Three-spin clusters in a Heisenberg magnet on a strip of three triangles

Site i has spin sᵢ and spin vector Sᵢ (ħ = 1). Enclose the lowest eigenvalue E₀ of
  (a) H = 3S₁·S₂ + S₁·S₃ + 3S₂·S₃ + S₂·S₄ + 3S₃·S₄ + S₃·S₅ + 3S₄·S₅, with all spins 1/2
  (b) H = 2S₁·S₂ + 3S₁·S₃ + 2S₂·S₃ + 2S₂·S₄ + 2S₃·S₄ + 3S₃·S₅ + 2S₄·S₅, with all spins 1/2
  (c) H = 4S₁·S₂ + 5S₁·S₃ + 4S₂·S₃ + 4S₂·S₄ + 5S₃·S₄ + 3S₃·S₅ + 4S₄·S₅, with all spins 1/2

Bounds are rounded outwards (lower ones down, upper ones up). Percentages come from the rounded numbers as printed.

(a) Giving each term its own lowest eigenvalue, E₀ ≥ −45/4. On the doublets of three spins ½, the swaps 2Sᵢ·Sⱼ + ½ act as reflections in mirrors 60° apart. So a cluster with couplings u, v, w has the levels −(u + v + w)/4 ± R/2, with R² = u² + v² + w² − uv − uw − vw, and a quartet at (u + v + w)/4. Split H into these parts:
  3S₁·S₂ + S₁·S₃ + 2S₂·S₃ has R² = 9 + 1 + 4 − 3 − 6 − 2 = 3, minimum −3/2 − √3/2
  S₂·S₃ + S₂·S₄ + S₃·S₄ has R² = 1 + 1 + 1 − 1 − 1 − 1 = 0, minimum −3/4
  2S₃·S₄ + S₃·S₅ + 3S₄·S₅ has R² = 4 + 1 + 9 − 2 − 6 − 3 = 3, minimum −3/2 − √3/2
The shared terms add up: 2 + 1 = 3 for S₂·S₃; 1 + 2 = 3 for S₃·S₄. So E₀ ≥ −15/4 − √3 ≥ −5.4821.

For an upper bound, take a − b + c, where a = (1,2)(3,4), b = (1,2)(4,5), c = (2,3)(4,5) are products of singlets (↑↓ − ↓↑)/√2, with the free spin up. Between two of them, Sᵢ·Sⱼ is −3/4 or 3/4 times the overlap if their bonds link i to j in an odd or even number of steps, and otherwise 0. So
  ⟨a|H|a⟩ = (3/4)(−3 − 3) = −9/2
  ⟨a|b⟩ = −1/2, ⟨a|H|b⟩ = (−3/8)(−3 − 3 + 1 − 3) = 3
  ⟨a|c⟩ = 1/4, ⟨a|H|c⟩ = (3/16)(−3 + 1 − 3 + 1 − 3 + 1 − 3) = −27/16
  ⟨b|H|b⟩ = (3/4)(−3 − 3) = −9/2
  ⟨b|c⟩ = −1/2, ⟨b|H|c⟩ = (−3/8)(−3 + 1 − 3 − 3) = 3
  ⟨c|H|c⟩ = (3/4)(−3 − 3) = −9/2
and ⟨H⟩ = [−9/2 − 2·3 + 2·(−27/16) − 9/2 − 2·3 − 9/2]/[1 − 2·(−1/2) + 2·(1/4) + 1 − 2·(−1/2) + 1] = −21/4 = −5.25.

Hence −5.4821 ≤ E₀ ≤ −5.25, a gap of 4.4% of the trial energy's depth below the spectrum's mean (at 0). Numerically (uncertified) E₀ ≈ −5.2500, so the lower bound has all of the slack.

(b) Term by term, E₀ ≥ −12. Split H into these parts:
  (8/5)S₁·S₂ + (8/5)S₁·S₃ + (8/5)S₂·S₃ has R² = 64/25 + 64/25 + 64/25 − 64/25 − 64/25 − 64/25 = 0, minimum −6/5
  (2/5)S₁·S₂ + (4/5)S₂·S₄ has R² = 4/25 + 16/25 − 8/25 = 12/25, minimum −3/10 − √3/5
  (7/5)S₁·S₃ + (7/5)S₃·S₅ has R² = 49/25 + 49/25 − 49/25 = 49/25, minimum −7/5
  (2/5)S₂·S₃ + (2/5)S₂·S₄ + (2/5)S₃·S₄ has R² = 4/25 + 4/25 + 4/25 − 4/25 − 4/25 − 4/25 = 0, minimum −3/10
  (4/5)S₂·S₄ + (2/5)S₄·S₅ has R² = 16/25 + 4/25 − 8/25 = 12/25, minimum −3/10 − √3/5
  (8/5)S₃·S₄ + (8/5)S₃·S₅ + (8/5)S₄·S₅ has R² = 0, minimum −6/5
Here 8/5 + 2/5 = 2 for S₁·S₂, S₂·S₃; 8/5 + 7/5 = 3 for S₁·S₃; 4/5 + 2/5 + 4/5 = 2 for S₂·S₄; 7/5 + 8/5 = 3 for S₃·S₅; 2/5 + 8/5 = 2 for S₃·S₄, S₄·S₅. So E₀ ≥ −47/10 − 2√3/5 ≥ −5.3929.

For an upper bound, take 2a − b − c, where a = (1,3)(2,4), b = (2,4)(3,5), c = (1,5)(2,3). So
  ⟨a|H|a⟩ = (3/4)(−3 − 2) = −15/4
  ⟨a|b⟩ = −1/2, ⟨a|H|b⟩ = (−3/8)(−3 − 2 − 3) = 3
  ⟨a|c⟩ = 1/4, ⟨a|H|c⟩ = (3/16)(2 − 3 − 2 − 2 + 2 + 3 + 2) = 3/8
  ⟨b|H|b⟩ = (3/4)(−2 − 3) = −15/4
  ⟨b|c⟩ = 1/4, ⟨b|H|c⟩ = (3/16)(−2 + 3 − 2 − 2 + 2 − 3 − 2) = −9/8
  ⟨c|H|c⟩ = (3/4)(−2) = −3/2
and ⟨H⟩ = [4·(−15/4) − 4·3 − 4·(3/8) − 15/4 + 2·(−9/8) − 3/2]/[4 − 4·(−1/2) − 4·(1/4) + 1 + 2·(1/4) + 1] = −24/5 = −4.8.

Hence −5.3929 ≤ E₀ ≤ −4.8, a gap of 12% of the trial energy's depth below the spectrum's mean (at 0). Numerically E₀ ≈ −4.8028, so the lower bound has over 99% of the slack.

(c) Term by term, E₀ ≥ −87/4. Split H into these parts:
  4S₁·S₂ + 4S₁·S₃ + 4S₂·S₃ has R² = 16 + 16 + 16 − 16 − 16 − 16 = 0, minimum −3
  S₁·S₃ + (1/2)S₃·S₄ has R² = 1 + 1/4 − 1/2 = 3/4, minimum −3/8 − √3/4
  (9/4)S₂·S₄ + (3/2)S₃·S₄ has R² = 81/16 + 9/4 − 27/8 = 63/16, minimum −15/16 − 3√7/8
  (7/4)S₂·S₄ + S₄·S₅ has R² = 49/16 + 1 − 7/4 = 37/16, minimum −11/16 − √37/8
  3S₃·S₄ + 3S₃·S₅ + 3S₄·S₅ has R² = 9 + 9 + 9 − 9 − 9 − 9 = 0, minimum −9/4
Here 4 + 1 = 5 for S₁·S₃; 1/2 + 3/2 + 3 = 5 for S₃·S₄; 9/4 + 7/4 = 4 for S₂·S₄; 1 + 3 = 4 for S₄·S₅. So E₀ ≥ −29/4 − √3/4 − 3√7/8 − √37/8 ≥ −9.4356.

For an upper bound, take a + b − c, where a = (1,2)(3,4), b = (1,3)(2,4), c = (1,3)(4,5). So
  ⟨a|H|a⟩ = (3/4)(−4 − 5) = −27/4
  ⟨a|b⟩ = 1/2, ⟨a|H|b⟩ = (3/8)(−4 − 5 + 4 − 4 − 5) = −21/4
  ⟨a|c⟩ = −1/4, ⟨a|H|c⟩ = (−3/16)(−4 − 5 + 4 − 4 − 5 + 3 − 4) = 45/16
  ⟨b|H|b⟩ = (3/4)(−5 − 4) = −27/4
  ⟨b|c⟩ = −1/2, ⟨b|H|c⟩ = (−3/8)(−5 − 4 − 4) = 39/8
  ⟨c|H|c⟩ = (3/4)(−5 − 4) = −27/4
and ⟨H⟩ = [−27/4 + 2·(−21/4) − 2·(45/16) − 27/4 − 2·(39/8) − 27/4]/[1 + 2·(1/2) − 2·(−1/4) + 1 − 2·(−1/2) + 1] = −369/44 ≤ −8.3863.

Hence −9.4356 ≤ E₀ ≤ −8.3863, a gap of 13% of the trial energy's depth below the spectrum's mean (at 0). Numerically E₀ ≈ −8.4313, so the lower bound has 96% of the slack.